Torsional levels of 4-phenylpyridine

Let φ be the C–C–C–C dihedral angle of 4-phenylpyridine (SMILES c1ccc(-c2ccncc2)cc1). In cm⁻¹, on 2π-periodic functions,

H = −F d²/dφ² + V, F = 0.392, V = 372 − 59 cos 2φ + 360 cos 4φ + 70 cos 6φ + 16 cos 8φ.

V was fitted to MP2/def2-TZVP energies along a relaxed scan (rms error 5 cm⁻¹), and F to the inverse reduced moment of inertia; the rounded numbers define H. Let E₀ < E₁ < … be the levels whose states are even in φ and have period π. Bound the ground level E₀ and the spacings above it, and find what they prove about the shape of 4-phenylpyridine. All claims are about this model, not about experiment.

Bounds, including derived ones, the tabulated min U and any figure marked "at least" or "at most", are rounded outwards (lower ones down, upper ones up). Percentages come from the printed numbers.

Between 0° and 90°, V peaks at 0° (759.0) and 90° (737.0). The well at 39° has V = 0.315 and V″ = 6050.80, so its harmonic quantum is √(2·0.392·6050.80) = 68.875 and its harmonic ground level 34.753.

For any S(φ), Barta's inequality with exp S gives E₀ ≥ min U, where U = V − 0.392(S″ + S′²). A cosine series S makes U a polynomial in cos 2φ, whose minimum is checked by Sturm's theorem.

S = 4.08 cos 2φ − 5.1 cos 4φ gives U ≈ 277.38 + 12.65 cos 2φ + 341.06 cos 4φ + 4.75 cos 6φ + 97.57 cos 8φ, with the minima 30.68 at 38° and 30.88 at 52°.

S = 1.639 cos 2φ − 4.67 cos 4φ − 0.755 cos 6φ gives a U with the minima 33.322 at 35° and 33.314 at 44°.

S = 3.4236 cos 2φ − 6.6237 cos 4φ − 0.1984 cos 6φ − 0.39945 cos 8φ gives a U with the minima 34.124 at 34°, 34.124 at 43° and 34.124 at 56°.

cosines in S | best min U found | distance to the upper bound 34.308743, relative to the zero-point energy 34.0 | time
1 | 0.3 | 100% | 60 ms
2 | 30.6 | 11% | 100 ms
3 | 33.31 | 2.9% | 100 ms
4 | 34.12 | 0.56% | 200 ms
6 | 34.289 | 0.058% | 300 ms
8 | 34.3063 | 0.0072% | 500 ms
12 | 34.308670 | 0.00021% | 2.1 s

Excited levels need another argument. Keep cos mφ for even m ≤ M. Within the omitted waves H ≥ 0.392m², and only the first 4 of them couple back, so a finite matrix bounds every level from below. That floor passes E₁ only from m ≈ √(101.3/0.392) = 16.1. The upper ends are Ritz values, and the results after this table use M = 54. Rows that would repeat the one above are left out.

M | E₀ | E₁ | time
6 | [−81, 99] | [−52, 289] | 8 ms
12 | [−34, 47] | [−7, 141] | 8 ms
18 | [29.7, 35.1] | [42, 113] | 9 ms
24 | [34.20, 34.37] | [98.2, 102.1] | 10 ms
30 | [34.3054, 34.3119] | [101.273, 101.305] | 10 ms
36 | [34.308718, 34.308778] | [101.2895, 101.2908] | 20 ms
42 | [34.308742, 34.308743] | [101.290090, 101.290108] | 20 ms
48 | [34.308742, 34.308743] | [101.290096, 101.290097] | 20 ms

In this table Barta's bound with 4 cosines is passed at M = 24. The lowest harmonic level, 34.753, is too high by at least 0.44.

With E₁ in [101.290096, 101.290097], the spacing E₁ − E₀ is 66.981 to 66.982. The same truncation works in the other sectors, where the bounds are subtracted before rounding. Among sin mφ with even m, the lowest level is at most 6×10⁻¹⁰ above E₀. Among cos mφ with odd m, the lowest level is at most 6×10⁻¹⁰ above E₀. Among sin mφ with odd m, the lowest level is at most 6×10⁻¹⁰ above E₀. E₀ is about 702.7 below the lowest peak, at 90°.

Gaps and ratios use the printed bounds unless stated. Intermediate decimals and uncertified values are each rounded from full precision.